Building the Kantorovich potential of four electrons on 10 sites of a triangular lattice

A finite lattice model has four electrons, at most one per site. Along two unit vectors at 60°, the sites are A (3,0), B (3,1), C (4,1), D (2,2), E (3,2), F (4,2), G (0,3), H (1,3), J (2,3), K (3,3):

     A
      B C
     D E F
  G H J K

The Coulomb pair energy 36/r is rounded to w = 36, 21, 18, 14, 12, 10, 10 at squared distances r² = 1, 3, 4, 7, 9, 12, 13. The mean occupations are ρ = A 0.2, B 0.2, C 0.6, D 0.4, E 0.4, F 0.6, G 0.4, H 0.6, J 0.2, K 0.4. A plan is a mixture of configurations (lists of occupied sites) with these means, and V is the least mean repulsion of any plan. No quantum state with these occupations has less.

The pair energies are
   B  C  D  E  F  G  H  J  K
A 36 21 21 18 14 12 14 14 12
B    36 36 36 21 14 18 21 18
C       21 36 36 10 14 18 21
D          36 18 21 36 36 21
E             36 14 21 36 36
F                10 14 21 36
G                   36 18 12
H                      36 18
J                         36

Given any potential u on the sites, call a configuration's repulsion minus its sum of u its net energy. If c is the lowest of the 210 net energies, averaging gives V ≥ c + Σ u_i ρ_i. Start from the Fermi–Amaldi potential, 3/4 of Σ_{j≠i} w_ij ρ_j, rounded: u = A 48, B 74, C 60, D 71, E 81, F 61, G 46, H 56, J 77, K 64. The lowest is BFGJ, with c = 105 − 74 − 61 − 46 − 77 = −153, so V ≥ −153 + 250.8 = 97.8.

If every lowest configuration has at most k electrons in a set S, but ρ(S) > k, raising u on S by δ gains δ(ρ(S) − k), until a fuller configuration ties. Each step scans many sets for an S with a large gain. It lists the configurations that are lowest, then one that ties with them soonest and its present net energy. A site written twice counts double, and is raised by 2δ.
1. S = CDEFH has ρ = 2.6 but gets 1 from BFGJ. AEFH has 3 there, at 117 − 48 − 81 − 61 − 56 = −129, so δ = 24/2 = 12. Now u = (48, 74, 72, 83, 93, 73, 46, 68, 77, 64), c = −165, V ≥ 117.
2. S = C has ρ = 0.6 but gets none from AEFH, BFGJ. CDGK has 1 there, at 106 − 72 − 83 − 46 − 64 = −159, so δ = 6. Now u = (48, 74, 78, 83, 93, 73, 46, 68, 77, 64), c = −165, V ≥ 120.6.
3. S = BCH has ρ = 1.4 but gets 1 from AEFH, BFGJ, CDGK. ACEH has 2 there, at 124 − 48 − 78 − 93 − 68 = −163, so δ = 2. Now u = (48, 76, 80, 83, 93, 73, 46, 70, 77, 64), c = −167, V ≥ 121.4.
4. S = CEFJK has ρ = 2.2 but gets 2 from ACEH, AEFH, BFGJ, CDFH, CDGK. CEGJ has 3 there, at 132 − 80 − 93 − 46 − 77 = −164, so δ = 3. Now u = (48, 76, 83, 83, 96, 76, 46, 70, 80, 67), c = −173, V ≥ 122.
5. S = BHK has ρ = 1.2 but gets at most 1 from ACEH, AEFH, BFGJ, CDFH, CDGK, CEGJ. BCHK has 3 there, at 125 − 76 − 83 − 70 − 67 = −171, so δ = 2/2 = 1. Now u = (48, 77, 83, 83, 96, 76, 46, 71, 80, 68), c = −174, V ≥ 122.2.
6. S = CEFJK has ρ = 2.2 but gets 2 from ACEH, AEFH, BCHK, BEFH, BFGJ, CDFH, CDGK, CDHK. CEGJ has 3 there, at 132 − 83 − 96 − 46 − 80 = −173, so δ = 1. Now u = (48, 77, 84, 83, 97, 77, 46, 71, 81, 69), c = −176, V ≥ 122.4.
7. S = CEFFJKK has ρ = 3.2 but gets at most 3 from ACEH, AEFH, BCHK, BEFH, BFGJ, CDFH, CDGK, CDHK, CEGJ. CDFJ has 4 there, at 150 − 84 − 83 − 77 − 81 = −175, so δ = 1. Now u = (48, 77, 85, 83, 98, 79, 46, 71, 82, 71), c = −179, V ≥ 122.6.

The lowest configurations can now be mixed into ρ, and such a plan attains the bound:
probability | configuration | repulsion | sum of u
0.2 | AEFH | 18 + 14 + 14 + 36 + 21 + 14 = 117 | 296
0.2 | BEFH | 36 + 21 + 18 + 36 + 21 + 14 = 146 | 325
0.2 | CDGK | 21 + 10 + 21 + 21 + 21 + 12 = 106 | 285
0.2 | CDHK | 21 + 14 + 21 + 36 + 21 + 18 = 131 | 310
0.2 | CFGJ | 36 + 10 + 18 + 10 + 21 + 18 = 113 | 292
Hence V = 0.2·117 + 0.2·146 + 0.2·106 + 0.2·131 + 0.2·113 = 122.6, which is 44.76 below the mean field, Σ_{i<j} w_ij ρ_i ρ_j = 167.36. Relative to that 44.76, the gap was 55% initially, 4.5% after step 2, 1.3% after step 4 and 0.45% after step 6.

A state with this density exceeds V by its mean net energy above c. The next configurations are ACEH (1 above), BFHJ (1 above), CFHJ (1 above), CDFG (2 above), CEFH (3 above) and ACHK (4 above), which ties with one other. So any state with this density, quantum or classical, whose repulsion is at most 122.7 has at least 90% of its probability on the eleven lowest ones.